Weighted clusters for the spin-1/2 Heisenberg model in a field on the bond-decorated CdSO₄ net, J = (1, 1), h = 0.5

Spins 1/2 sit on the infinite CdSO₄ net with an extra site on every bond. Its 3D cell has six sites (A1, A2, B1, B2, C1, C2), and B1(−1,0,0) is B1 shifted by (−1,0,0) cells. Each cell's eight bonds form two symmetry classes:
class 1, J₁ = 1: A1–B1, A1–B1(−1,0,0), A2–B2, A2–B2(0,1,0) (making chains)
class 2, J₂ = 1: A1–C1, A1–C2, A2–C1, A2–C2(0,0,−1) (making chains)
H = Σ J Sᵢ·Sⱼ − h Σ Sᶻᵢ counts each bond once, with h = 0.5 and ħ = 1. Bound the ground-state energy per site, e.

Bounds are rounded outwards (lower ones down, upper ones up), and the levels in the term-by-term sum down. Unless stated otherwise, gaps and percentages come from the printed numbers.

Let c₁, c₂ be the means of ⟨S·S⟩ over each class and m(A), m(B), m(C) those of ⟨Sᶻ⟩ over each letter's sites. Then e = (2/3)c₁ + (2/3)c₂ − (1/6)m(A) − (1/6)m(B) − (1/6)m(C). Let each bond take the field 0.125 |J| from an A site, 0.25 |J| from a B site and 0.25 |J| from a C site. One bond splits by its total Sᶻ, with levels −0.25 ± √(0.5² + 0.0625²), 0.0625, 0.4375. Term by term, e ≥ −(4/3) × 0.7539 = −1.0052.

Any state bounds e from above. These repeat a unit along the given cell vectors, perhaps with commuting or disjoint gates on top, so that interval arithmetic can evaluate them on the infinite lattice.
optimized unit | repeated by | e ≤
six unentangled spins | (1,0,0) (0,1,0) (0,0,1) | −0.4166
six spins with 8 commuting gates exp(−iθSᶻSᶻ), one a bond, in local axes | (1,0,0) (0,1,0) (0,0,1) | −0.5439
one 12-site cluster | (1,1,0) (1,−1,0) (0,0,1) | −0.5187
one 12-site cluster joined by three 4-site gates | (1,1,0) (1,0,−1) (1,−1,0) | −0.5563

For Anderson's cluster bound, spread one cell's total couplings, 4 for c₁, 4 for c₂, −1 for m(A), −1 for m(B) and −1 for m(C), over the matching terms in a cluster, to make an operator W. Averaged over its symmetry copies, ⟨W⟩ = 6e in the ground state, so e ≥ λ/6 for its lowest eigenvalue λ. The weights can be tuned, and other terms added with weights that cancel over equivalent places, since neither changes that average. These are six of 45 clusters tried with tuned weights, each the best trade-off of bound and simplicity in its size range, except V, picked as a weaker contrast:
I, A1 with its four neighbours: A1, B1, B1(−1,0,0), C1, C2
II, a class-2 bond with its four neighbours and one further site: A1, C1, B1(−1,0,0), B1, A2, C2, A1(−1,0,0)
III, A1 with its four neighbours and four further sites: A1, B1, B1(−1,0,0), C1, C2, A1(1,0,0), A1(−1,0,0), A2, A2(0,0,1)
IV, A1 with its four neighbours and six further sites: A1, B1, B1(−1,0,0), C1, C2, A1(1,0,0), A1(−1,0,0), A2, A2(0,0,1), B1(1,0,0), B1(−2,0,0)
V, a dodecagon: A1, C1, A2, B2, A2(0,−1,0), C1(0,−1,0), A1(0,−1,0), C2(0,−1,0), A2(0,−1,1), B2(0,0,1), A2(0,0,1), C2
VI, B1 with its two neighbours and eleven further sites: B1, A1, A1(1,0,0), B1(−1,0,0), C1, C2, B1(1,0,0), C1(1,0,0), C2(1,0,0), A2, A2(0,0,1), A2(1,0,0), A2(1,0,1), A1(2,0,0)

The table has certified lower bounds on e, with the number of free weights in brackets. The gap is from a row's best bound to the best trial state's energy, relative to that energy's magnitude, 0.5563.
cluster | sites | bonds by class | equal weights | tuned weights | added pair terms | added three-site terms | gap | seconds
I | 5 | 2+2 | −0.6015 | none free | none free | none free | 8.1% | <0.1
II | 7 | 3+3 | −0.6552 | −0.5770 (8) | −0.5741 (26) | −0.5737 (78) | 3.1% | 0.7
III | 9 | 4+4 | −0.6413 | −0.5680 (4) | −0.5675 (8) | −0.5673 (10) | 2.0% | 1
IV | 11 | 6+4 | −0.6506 | −0.5675 (6) | −0.5660 (16) | −0.5654 (35) | 1.6% | 4
V | 12 | 4+8 | −0.6352 | −0.6323 (2) | −0.6322 (4) | −0.6322 (5) | 14% | 3
VI | 14 | 5+8 | −0.6366 | −0.5653 (14) | −0.5624 (72) | not run | 1.1% | 54
On VI, tuned weights close 89% of the gap from −0.6366 and added pair terms 3.6%. The 11 sites of IV beat the 12 of V by 0.0668.

Number the sites of III from 1 to 9. Each row's terms share its weight evenly.
for | terms | equal weight | mean in a ground state of that W | tuned weight
c₁ | 1–2, 1–3 | 2 | −0.298 | 3.21
c₁ | 2–6, 3–7 | 2 | −0.611 | 0.79
c₂ | 1–4, 1–5 | 2 | −0.298 | 3.21
c₂ | 4–8, 5–9 | 2 | −0.611 | 0.79
m(A) | 1 | −0.2 | −0.335 | −0.38
m(A) | 6, 7 | −0.4 | −0.302 | −0.31
m(A) | 8, 9 | −0.4 | −0.302 | −0.31
m(B) | 2, 3 | −1 | 0.261 | −1
m(C) | 4, 5 | −1 | 0.261 | −1
Equal weights let c₂ be −0.611 on 4–8 but −0.298 on the equivalent 1–4. Tuning gives these two terms the weights 0.40 and 1.6, and both means become −0.366 in a mixture of the tuned W's lowest states. For total Sᶻ = −5/2, −3/2, −1/2, 1/2, 3/2, W's lowest levels are −1.8106, −2.6251, −3.4088, −3.4072, −3.3651, and no other sector goes below the least of them. With these rounded weights, interval Cholesky factorization proves W ≥ −3.4089, so e ≥ −0.5682. The table's −0.5680 comes from a separate certificate, with the weights tuned to seven decimals.

That optimum still tells apart operators that the lattice makes equivalent. Added terms equalize the sets (a) and (b) in turn, each the best of up to four tried, using two of the four further free weights.
set | added terms | mean just before its turn | weight
(a) | SˣSˣ + SʸSʸ on 1–2, 1–3 | −0.211 | 0.98
(a) | SˣSˣ + SʸSʸ on 2–6, 3–7 | −0.214 | −0.98
(b) | SˣSˣ + SʸSʸ on 1–4, 1–5 | −0.210 | 0.98
(b) | SˣSˣ + SʸSʸ on 4–8, 5–9 | −0.213 | −0.98
The nine earlier weights are now 2.51, 1.49, 2.51, 1.49, 0.18, −0.59, −0.59, −1, −1. With this rounding, W ≥ −3.4047, so e ≥ −0.5675, a gain of 0.0007. With unrounded weights, the two steps bring 61% and 39% of the gain.

The best lower bound is the table's entry for VI with added pair terms, whose certificate isn't printed. So −0.5624 ≤ e ≤ −0.5563, which is 0.1397 to 0.1458 below the unentangled state's −0.4166. Diagonalizing 12 sites with periods (1,1,0) (1,−1,0) (0,0,1) gives an uncertified −0.5687, which the lower bound rules out for the infinite lattice.
uncertified mean | optimum of cluster VI | best trial state | difference × coefficient in e
c₁ | −0.3571 | −0.3552 | 0.0013
c₂ | −0.3638 | −0.3543 | 0.0063
m(A) | −0.2989 | −0.3418 | 0.0072
m(B) | 0.3963 | 0.4206 | −0.0041
m(C) | 0.3932 | 0.4212 | −0.0047
The last column adds up to 0.0060, which differs from cluster VI's gap of 0.0061 owing to rounding.

Retuning cluster IV, without added terms, at other values of h gives these bounds, beside some of its uncertified means:
h | e ≥ | m(A) | m(B) | m(C)
0.1 | −0.5079 | −0.20 | 0.29 | 0.29
0.3 | −0.5363 | −0.26 | 0.36 | 0.35
0.7 | −0.5998 | −0.28 | 0.38 | 0.38
0.9 | −0.6328 | −0.27 | 0.39 | 0.39
1.3 | −0.7010 | −0.24 | 0.39 | 0.38
Used as a trial state at another h, the original ground state has energy e + (−(1/3)m(A) − (1/3)m(B) − (1/3)m(C))(h − 0.5), which can't be below that row's bound. Since e ≤ −0.5563, h = 1.3 gives (1/3)m(A) + (1/3)m(B) + (1/3)m(C) ≤ (−0.7010 + 0.5563)/(−0.8) ≤ 0.181 and h = 0.1 gives (1/3)m(A) + (1/3)m(B) + (1/3)m(C) ≥ (−0.5079 + 0.5563)/0.4 ≥ 0.121.